Quantum Max Cut on the Chvátal graph, with weights

On 12 qubits, hᵢⱼ = (1 − SWAPᵢⱼ)/2 projects on a singlet. Bound the top eigenvalue λ of Σ w hᵢⱼ over the 24 edges:
w = 2 on 3–4, 3–9, 7–12, 8–9, 10–11, 10–12
w = 1 on 1–2, 1–5, 1–7, 1–10, 2–3, 2–6, 2–8, 3–7, 4–5, 4–8, 4–10, 5–6, 5–9, 6–11, 6–12, 7–11, 8–12, 9–11

Bounds are rounded outwards (lower ones down, upper ones up). Percentages come from the printed bounds, and the share of λ that the matching achieves is rounded down.

Any state's score bounds λ from below. A maximum cut, {1,2,4,9,11,12} | {3,5,6,7,8,10}, misses 1–2, 3–7, 5–6, 9–11, and scores 26/2 as a product state. Singlets on the matching 1–2, 3–4, 5–6, 7–12, 8–9, 10–11 leave 1/4 on the other edges, and score 10 + 20/4 = 15.

From above, a star of d edges has Σh ≤ (d+1)/2, so the positive parts of 2⟨h⟩ − 1 form a fractional matching. Its dual, yᵢ + yⱼ ≥ w with y = 2 on {3,8} and 1 on {2,5,7,10,11,12} (0 elsewhere), gives λ ≤ (30 + 10)/2 = 20.

Squares of Hermitian operators are nonnegative, and expand by h² = h and {hᵢⱼ, hᵢₖ} = (hᵢⱼ + hᵢₖ − hⱼₖ)/2. Images are under the 4 symmetries generated by (1 6)(2 5)(3 9)(4 8)(7 11)(10 12) and (1 5 6 2)(3 10 9 12)(4 11 8 7).
  (7 − 3(h₁,₂ + h₁,₅ + h₁,₇) − 2h₁,₁₀)² = 49 − 21(h₁,₂ + h₁,₅ + h₁,₇) − 15h₁,₁₀ − 4.5(h₂,₅ + h₂,₇ + h₅,₇) − 3(h₂,₁₀ + h₅,₁₀ + h₇,₁₀), weight 7, 4 images
  (8 − 3(h₁,₇ + h₇,₁₁) − 2h₃,₇ − 5h₇,₁₂)² = 64 − 24(h₁,₇ + h₇,₁₁) − 17h₃,₇ − 35h₇,₁₂ − 3(h₁,₃ + h₃,₁₁) − 4.5h₁,₁₁ − 7.5(h₁,₁₂ + h₁₁,₁₂) − 5h₃,₁₂, weight 6, 4 images
  (4 − (h₁,₁₀ + h₄,₁₀) − 2(h₁₀,₁₁ + h₁₀,₁₂))² = 16 − 4.5(h₁,₁₀ + h₄,₁₀) − 8(h₁₀,₁₁ + h₁₀,₁₂) − 0.5h₁,₄ − (h₁,₁₁ + h₁,₁₂ + h₄,₁₁ + h₄,₁₂) − 2h₁₁,₁₂, weight 14, 4 images
  (8 − 2(h₁,₁₀ + h₄,₁₀) − 5h₁₀,₁₁ − 3h₁₀,₁₂)² = 64 − 18(h₁,₁₀ + h₄,₁₀) − 37.5h₁₀,₁₁ − 25.5h₁₀,₁₂ − 2h₁,₄ − 5(h₁,₁₁ + h₄,₁₁) − 3(h₁,₁₂ + h₄,₁₂) − 7.5h₁₁,₁₂, weight 7, 4 images
The weighted sum is ≥ 0, with constant 4×7×49 + 4×6×64 + 4×14×16 + 4×7×64 = 5596. Dropping non-edges, each coefficient of −h should reach 292w:
  1–2, 1–5, 2–6, 5–6: 2×7×21 = 294
  1–7, 2–8, 4–5, 6–11: 7×21 + 6×24 = 291, short by 1 each
  1–10, 2–3, 5–9, 6–12: 7×15 + 14×4.5 + 7×18 = 294
  3–4, 7–12, 8–9, 10–11: 6×35 + 14×8 + 7×37.5 = 584.5
  3–7, 4–10, 8–12, 9–11: 6×17 + 14×4.5 + 7×18 = 291, short by 1 each
  3–9, 10–12: 2×14×8 + 2×7×25.5 = 581, short by 3 each
  4–8, 7–11: 2×6×24 = 288, short by 4 each
Since h ≤ 1, λ ≤ (5596 + 22)/292 < 19.2398.

Diagonalization certifies 17.0707 ≤ λ ≤ 17.0708. Measured from the lower end, the stars are 17% off and these squares 13%. At level k of a hierarchy, a semidefinite program finds the best sum of squares of degree-k polynomials in Paulis or swaps:
  Pauli level 1 (18 moments): λ ≤ 24.6472, 44% off
  swap level 1 (402 moments, 0.1 s): λ ≤ 17.5852, 3.0% off
  Pauli level 2 (402 moments, 0.4 s): λ ≤ 17.3057, 1.4% off

Uncertified ⟨h⟩ at swap level 1 (in brackets, the top eigenstate), for one edge of each symmetry class: 0.57 (0.70) on 1–2, 0.57 (0.34) on 1–7, 0.48 (0.34) on 1–10, 0.73 (0.80) on 3–4, 0.38 (0.31) on 3–7, 0.65 (0.66) on 3–9, 0.56 (0.65) on 4–8. The relaxation puts 7.536 on the 21 pairs within {1…5,8,9}, where a total spin ≥ 1/2 allows (7 − 1)(7 + 3)/8 = 7.5. That constraint with its symmetry images gives 17.5716, closing 3% of the gap.

Total spin 6 scores 0. For each lower total spin S, the top eigenvalue, and its bound from swap level 1 with ⟨hS²⟩ = S(S+1)⟨h⟩ imposed:
  S = 5, irrep [11,1], dimension 12 − 1 = 11: x/2 ≈ 4.883, where x³ − 18x² + 97x − 162 = 0; bound 5.022
  S = 4, irrep [10,2], dimension 66 − 12 = 54: 9.504; bound 9.695
  S = 3, irrep [9,3], dimension 220 − 66 = 154: 12.303; bound 13.029
  S = 2, irrep [8,4], dimension 495 − 220 = 275: 14.854; bound 15.406
  S = 1, irrep [7,5], dimension 792 − 495 = 297: 16.397; bound 16.937
  S = 0, irrep [6,6], dimension 924 − 792 = 132: 17.071; bound 17.566
Only S = 0 has a bound reaching λ.

By the printed squares alone, the matching achieves 15/19.2398 ≥ 77.9% of λ.